Where the heavier nuclei go in HeH₄⁵⁺ as a piece of the simple cubic lattice

Sites 1–5 are fixed at (0,0,0), (0,0,1), (1,0,1), (1,1,1) and (2,1,1), in units of 1.1. Arrangement I has He on 1; II has He on 2; III has He on 3; IV has He on 4; V has He on 5. The other sites hold protons. An electron in ℝ³ has H = −½Δ − Σ Zᵢ/rᵢ in atomic units, Zᵢ being the 5 charges and rᵢ its distances to them. How do I, II, III, IV and V rank by the ground energy E, and by E + U with the nuclear repulsion U?

Bounds are rounded outwards (lower ones down, upper ones up). Differences and the percentage come from the printed bounds.

First, each one's point group, its repulsion, and the upper bound from an atomic orbital exp(−Zᵢrᵢ) on the best site:
I (C₁): U = 5/1.1 + 4/√2.42 + 2/√3.63 + 1/√6.05 + 2/√7.26 is in [9.315307, 9.315308]. Site 1 feels the potential 1/1.1 + 1/1.56 + 1/1.91 + 1/2.69 ≈ 2.45, and gives E ≤ −4.40.
II (C₁): U = 6/1.1 + 4/√2.42 + 1/√3.63 + 2/√6.05 + 1/√7.26 is in [9.734957, 9.734958]. Site 2 feels the potential 2/1.1 + 1/1.56 + 1/2.46 ≈ 2.87, and gives E ≤ −4.79.
III (C₁): U = 6/1.1 + 5/√2.42 + 1/√3.63 + 1/√6.05 + 1/√7.26 is in [9.971223, 9.971224]. Site 3 feels the potential 2/1.1 + 2/1.56 ≈ 3.10, and gives E ≤ −5.02.
IV (C₁): U = 6/1.1 + 4/√2.42 + 2/√3.63 + 1/√6.05 + 1/√7.26 is in [9.853263, 9.853264]. Site 4 feels the potential 2/1.1 + 1/1.56 + 1/1.91 ≈ 2.98, and gives E ≤ −4.90.
V (C₁): U = 5/1.1 + 4/√2.42 + 1/√3.63 + 2/√6.05 + 2/√7.26 is in [9.197001, 9.197002]. Site 5 feels the potential 1/1.1 + 1/1.56 + 1/2.46 + 1/2.69 ≈ 2.33, and gives E ≤ −4.28.

By Lieb's monotonicity theorem, E can't fall if none of the 10 distances shrinks. No matching of equal nuclei does that for any two of I, II, III, IV and V.

Write E = −k²/2. Relative to −½Δ + k²/2, each k/rᵢ has the eigenvalue 1/n on the nth shell of Sturmians (hydrogen orbitals with exponent k) about its site. Raising these to 1/(N+1) past shell N can only strengthen the attraction, and dropping them only weaken it, so finite matrices enclose E (Birman–Schwinger). The table has these enclosures, and how many of the 10 pairs they order.
N | I | II | III | IV | V | by E | by E+U | time
2 | [−5.76, −3.52] | [−5.89, −3.77] | [−5.91, −3.88] | [−5.89, −3.79] | [−5.75, −3.41] | 0 | 0 | 0.2 s
4 | [−4.88, −4.48] | [−5.17, −4.77] | [−5.30, −5.01] | [−5.21, −4.89] | [−4.80, −4.38] | 4 | 0 | 0.3 s
6 | [−4.78, −4.65] | [−5.08, −4.96] | [−5.237, −5.155] | [−5.137, −5.044] | [−4.69, −4.56] | 8 | 5 | 1.0 s
9 | [−4.747, −4.707] | [−5.048, −5.009] | [−5.217, −5.188] | [−5.115, −5.083] | [−4.655, −4.613] | 10 | 8 | 8.2 s

N = 9 leaves open I/V, III/IV in E + U. The ground state is invariant under its point group, and the same shells give a floor ρ under the second invariant level. So an invariant Gaussian trial function with variance σ² has Temple's E ≥ ⟨H⟩ − σ²/(ρ − ⟨H⟩).
I: 565 functions (17 s) give E ≤ ⟨H⟩ ≤ −4.731908 and σ² ≤ 0.000118; with ρ = −3.78, E(I) ≥ −4.731908 − 0.000118/0.951908 ≥ −4.73204.
III: 565 functions (16 s) give E ≤ ⟨H⟩ ≤ −5.2058097 and σ² ≤ 0.000141; with ρ = −3.53, E(III) ≥ −5.2058097 − 0.000141/1.6758097 ≥ −5.205894.
IV: 565 functions (16 s) give E ≤ ⟨H⟩ ≤ −5.1024662 and σ² ≤ 0.000129; with ρ = −3.7, E(IV) ≥ −5.1024662 − 0.000129/1.4024662 ≥ −5.102559.
V: 565 functions (19 s) give E ≤ ⟨H⟩ ≤ −4.638271 and σ² ≤ 0.000135; with ρ = −3.81, E(V) ≥ −4.638271 − 0.000135/0.828271 ≥ −4.63844.

With the best bounds above, the differences in E are IV − III in [0.10325, 0.10343], II − IV in [0.054, 0.094], I − II in [0.276, 0.317] and V − I in [0.09346, 0.09377]. So III < IV < II < I < V. The widest enclosure is 6.9% of the least difference between III and V, 0.5673697. The differences in E + U are I − V in [0.02453, 0.02484], II − I in [0.103, 0.143], IV − II in [0.024, 0.064] and III − IV in [0.01453, 0.01472]. So V < I < II < IV < III.